Diamagnetism and the Landau bound combined

(a) A particle in the plane has H = Π² + V, where Π = p − A and ħ = 2m = 1. The field curl A is B = 6r, and V = 3r² − r. Enclose its lowest energy E₀ over all angular momenta.
(b) As in (a), with V = 3r² − 2r.

Bounds are rounded outwards (lower ones down, upper ones up). Gaps and percentages come from the rounded numbers as printed.

(a) As [Π₁, Π₂] = iB, Π² − B is a square. By the diamagnetic inequality also Π² ≥ div W − W² for any radial field W, with div W = W′ + W/r. Mixing them in shares θ and 1 − θ gives H ≥ U = V + θB + (1 − θ)(div W − W²).

θ = 1 has U = 3r² + 5r, and so E₀ ≥ 0.

θ = 0 with W = 3r/2 has
  U = 3r² − r + (3 − 9r²/4) = 3r²/4 − r + 3
  U − 8/3 = 3r²/4 − r + 1/3 = (3/4)(r − 2/3)² ≥ 0
so E₀ ≥ 8/3 > 2.666.

θ = 1/3 with W = 2r + 1/4 has
  U = 3r² − r + (1/3)·6r + (2/3)(−4r² − r + 63/16 + 1/(4r)) = r²/3 + r/3 + 21/8 + 1/(6r)
  r(U − 16/5) = r³/3 + r²/3 − 23r/40 + 1/6 = (r − 1/2)²(r/3 + 2/3) + r/120 ≥ 0
so E₀ ≥ 16/5 = 3.2.

Upper bound. Take A azimuthal, of size 2r². Radial states see the potential 4r⁴ + 3r² − r. The state ψ = e^(−a²r²/2) has ⟨rⁿ⁺²⟩/⟨rⁿ⟩ = (n + 2)/(2a²) and ⟨r⟩ = √π/(2a), and kinetic energy a². So ⟨H⟩ = a² + 8/a⁴ + 3/a² − √π/(2a), which has a minimum near a = 1.68, and a = 5/3 gives E₀ ≤ 25/9 + 648/625 + 27/25 − 3√π/10 < 4.363.

So 3.200 ≤ E₀ ≤ 4.363, a gap of 31% of ⟨Π²⟩ (3.77). Numerically (uncertified) E₀ ≈ 4.3224. On the same scale the lower bounds 0.000, 2.666 and 3.200 miss it by 115%, 44% and 30%, and the upper by 1.1%.

(b) θ = 1 has U = 3r² + 4r, and so E₀ ≥ 0.

θ = 0 with W = 3r/2 has
  U = 3r² − 2r + (3 − 9r²/4) = 3r²/4 − 2r + 3
  U − 5/3 = 3r²/4 − 2r + 4/3 = (3/4)(r − 4/3)² ≥ 0
so E₀ ≥ 5/3 > 1.666.

θ = 1/2 with W = 7r/3 + 1/6 has
  U = 3r² − 2r + (1/2)·6r + (1/2)(−49r²/9 − 7r/9 + 167/36 + 1/(6r)) = 5r²/18 + 11r/18 + 167/72 + 1/(12r)
  r(U − 11/4) = 5r³/18 + 11r²/18 − 31r/72 + 1/12 = (r − 3/10)²(5r/18 + 7/9) + r/90 + 1/75 ≥ 0
so E₀ ≥ 11/4 = 2.75.

Upper bound. Take A azimuthal, of size 2r². Radial states see the potential 4r⁴ + 3r² − 2r. The state ψ = e^(−a²r²/2) has ⟨rⁿ⁺²⟩/⟨rⁿ⟩ = (n + 2)/(2a²) and ⟨r⟩ = √π/(2a), and kinetic energy a². So ⟨H⟩ = a² + 8/a⁴ + 3/a² − √π/a, which has a minimum near a = 1.65, and a = 5/3 gives E₀ ≤ 25/9 + 648/625 + 27/25 − 3√π/5 < 3.832.

So 2.750 ≤ E₀ ≤ 3.832, a gap of 29% of ⟨Π²⟩ (3.75). Numerically (uncertified) E₀ ≈ 3.7777. On the same scale the lower bounds 0.000, 1.666 and 2.750 miss it by 101%, 56% and 27%, and the upper by 1.4%.